Uncertainty principles compared for a Coulomb-plus-linear potential in four dimensions

(a) A particle in four dimensions has H = −∇² + V with V = 4r − 1/r (ħ²/2m = 1). E₀ is its lowest energy with angular momentum ℓ = 3. Find which inequalities for the kinetic energy T bound E₀, and how well.
(b) As in (a), with V = 4r − 6/r.

Bounds are rounded outwards (lower ones down, upper ones up). Gaps and percentages come from the rounded numbers as printed.

(a) Writing ψ = r³Yf(r), with Y a spherical harmonic, makes f a radial function in 10 dimensions, with ∇²f = f″ + 9f′/r and weight r⁹.

The radial field r^q has divergence (q + 9)r^(q − 1), so Cauchy–Schwarz gives 4T⟨r^(2q)⟩ ≥ (q + 9)²⟨r^(q − 1)⟩². The power means ⟨r^k⟩^(1/k) grow with k.

Hardy, q = −1. T ≥ 16⟨1/r²⟩, so H ≥ U = 4r − 1/r + 16/r², and
  r²(U − 287/25) = 4r³ − 287r²/25 − r + 16 = (r − 2)²(4r + 7/8) + (729/200)(r − 50/27)² ≥ 0
gives E₀ ≥ 287/25 = 11.48.

Coulomb, q = 0. With s = 1/⟨1/r⟩, T ≥ 81/(4s²), while ⟨r⟩ ≥ s and ⟨1/r⟩ = 1/s. So ⟨H⟩ ≥ F = 4s − 1/s + 81/(4s²), and
  s²(F − 25/2) = 4s³ − 25s²/2 − s + 81/4 = (s − 17/8)²(4s + 287/64) + (1/64)(s − 1/8)² ≥ 0
gives E₀ ≥ 25/2 = 12.5.

Heisenberg, q = 1. With s = √⟨r²⟩, T ≥ 25/s². But ⟨r⟩ ≤ s and ⟨1/r⟩ ≥ 1/s point the wrong way for 4r and −1/r, so the minimum of 4s − 1/s + 25/s², about 13.49, is not shown to be a bound. Numerically it lies above E₀.

Sharing T. A share α holds off the attraction, as αT − ⟨1/r⟩ ≥ −1/(81α) by q = 0, and the rest uses q = 1/2, with s = ⟨r⟩ and T ≥ 361/(16s²). The best share is near 0.052. For α = 1/20 the rest is at least F = 4s + 6859/(320s²), and
  s²(F − 66/5) = 4s³ − 66s²/5 + 6859/320 = (s − 11/5)²(4s + 22/5) + 1107/8000 ≥ 0
gives E₀ ≥ −20/81 + 66/5 = 5246/405 > 12.953.

Upper bound. The mean energy of any trial state is at least E₀. The state f = e^(−a²r²/2) has ⟨rⁿ⁺²⟩/⟨rⁿ⟩ = (n + 10)/(2a²) and ⟨r⟩ = 315√π/(256a), and kinetic energy 5a². So ⟨H⟩ = 5a² + 315√π/(64a) − 35√π·a/128, which has a minimum near a = 0.972, and a = 19/20 gives E₀ ≤ 361/80 + 1575√π/304 − 133√π/512 < 13.236.

A more flexible state does better. Take f = (1 − 3r/16)φ with φ = r^(5/2) e^(−3r), so that f′/φ = 9r/16 − 117/32 + 5/(2r). Averaging over the normalized φ², ⟨rⁿ⁺¹⟩/⟨rⁿ⟩ = (n + 15)/6, so ⟨1/r²⟩ = 18/91, ⟨1/r⟩ = 3/7, ⟨r⟩ = 5/2, ⟨r²⟩ = 20/3 and ⟨r³⟩ = 170/9. Then
  norm = ⟨9r²/256 − 3r/8 + 1⟩ = 15/64 − 15/16 + 1 = 19/64
  kinetic = ⟨81r²/256 − 1053r/256 + 16569/1024 − 585/(32r) + 25/(4r²)⟩ = 135/64 − 5265/512 + 16569/1024 − 1755/224 + 225/182 = 18747/13312
  potential = ⟨9r³/64 − 3r²/2 + 1015r/256 + 3/8 − 1/r⟩ = 85/32 − 10 + 5075/512 + 3/8 − 3/7 = 9013/3584
and E₀ ≤ (18747/13312 + 9013/3584)/(19/64) < 13.215.

So 12.953 ≤ E₀ ≤ 13.215, a gap of 5.6% of the kinetic energy (4.72). Numerically (uncertified) E₀ ≈ 13.2090. On the same scale the lower bounds 11.480, 12.500 and 12.953 miss it by 37%, 15% and 5.4%, and the upper bounds 13.236 and 13.215 by 0.57% and 0.13%.

(b) Hardy, q = −1. T ≥ 16⟨1/r²⟩, so H ≥ U = 4r − 6/r + 16/r², and
  r²(U − 123/14) = 4r³ − 123r²/14 − 6r + 16 = (r − 7/4)²(4r + 73/14) + 1/32 ≥ 0
gives E₀ ≥ 123/14 > 8.785.

Coulomb, q = 0. With s = 1/⟨1/r⟩, T ≥ 81/(4s²), while ⟨r⟩ ≥ s and ⟨1/r⟩ = 1/s. So ⟨H⟩ ≥ F = 4s − 6/s + 81/(4s²), and
  s²(F − 10) = 4s³ − 10s² − 6s + 81/4 = (s − 2)²(4s + 2) + 4(s − 7/4)² ≥ 0
gives E₀ ≥ 10.

Heisenberg, q = 1. With s = √⟨r²⟩, T ≥ 25/s². But ⟨r⟩ ≤ s and ⟨1/r⟩ ≥ 1/s point the wrong way for 4r and −6/r, so the minimum of 4s − 6/s + 25/s², about 11.21, is not shown to be a bound. Numerically it lies above E₀.

Sharing T. A share α holds off the attraction, as αT − 6⟨1/r⟩ ≥ −4/(9α) by q = 0, and the rest uses q = 1/2, with s = ⟨r⟩ and T ≥ 361/(16s²). The best share is near 0.28. For α = 1/4 the rest is at least F = 4s + 1083/(64s²), and
  s²(F − 61/5) = 4s³ − 61s²/5 + 1083/64 = 4s(s − 2)² + (19/5)(s − 40/19)² + 97/1216 ≥ 0
gives E₀ ≥ −16/9 + 61/5 = 469/45 > 10.422.

Upper bound. Take f = φ = r^(9/4) e^(−7r/2), so that f′/φ = 9/(4r) − 7/2. Averaging over the normalized φ², ⟨rⁿ⁺¹⟩/⟨rⁿ⟩ = (2n + 29)/14, so ⟨1/r²⟩ = 196/675, ⟨1/r⟩ = 14/27 and ⟨r⟩ = 29/14. Then
  kinetic = ⟨49/4 − 63/(4r) + 81/(16r²)⟩ = 49/4 − 49/6 + 147/100 = 833/150
  potential = ⟨4r − 6/r⟩ = 58/7 − 28/9 = 326/63
and E₀ ≤ 833/150 + 326/63 = 33793/3150 < 10.728.

So 10.422 ≤ E₀ ≤ 10.728, a gap of 5.4% of the kinetic energy (5.67). Numerically (uncertified) E₀ ≈ 10.7144. On the same scale the lower bounds 8.785, 10.000 and 10.422 miss it by 34%, 13% and 5.2%, and the upper by 0.24%.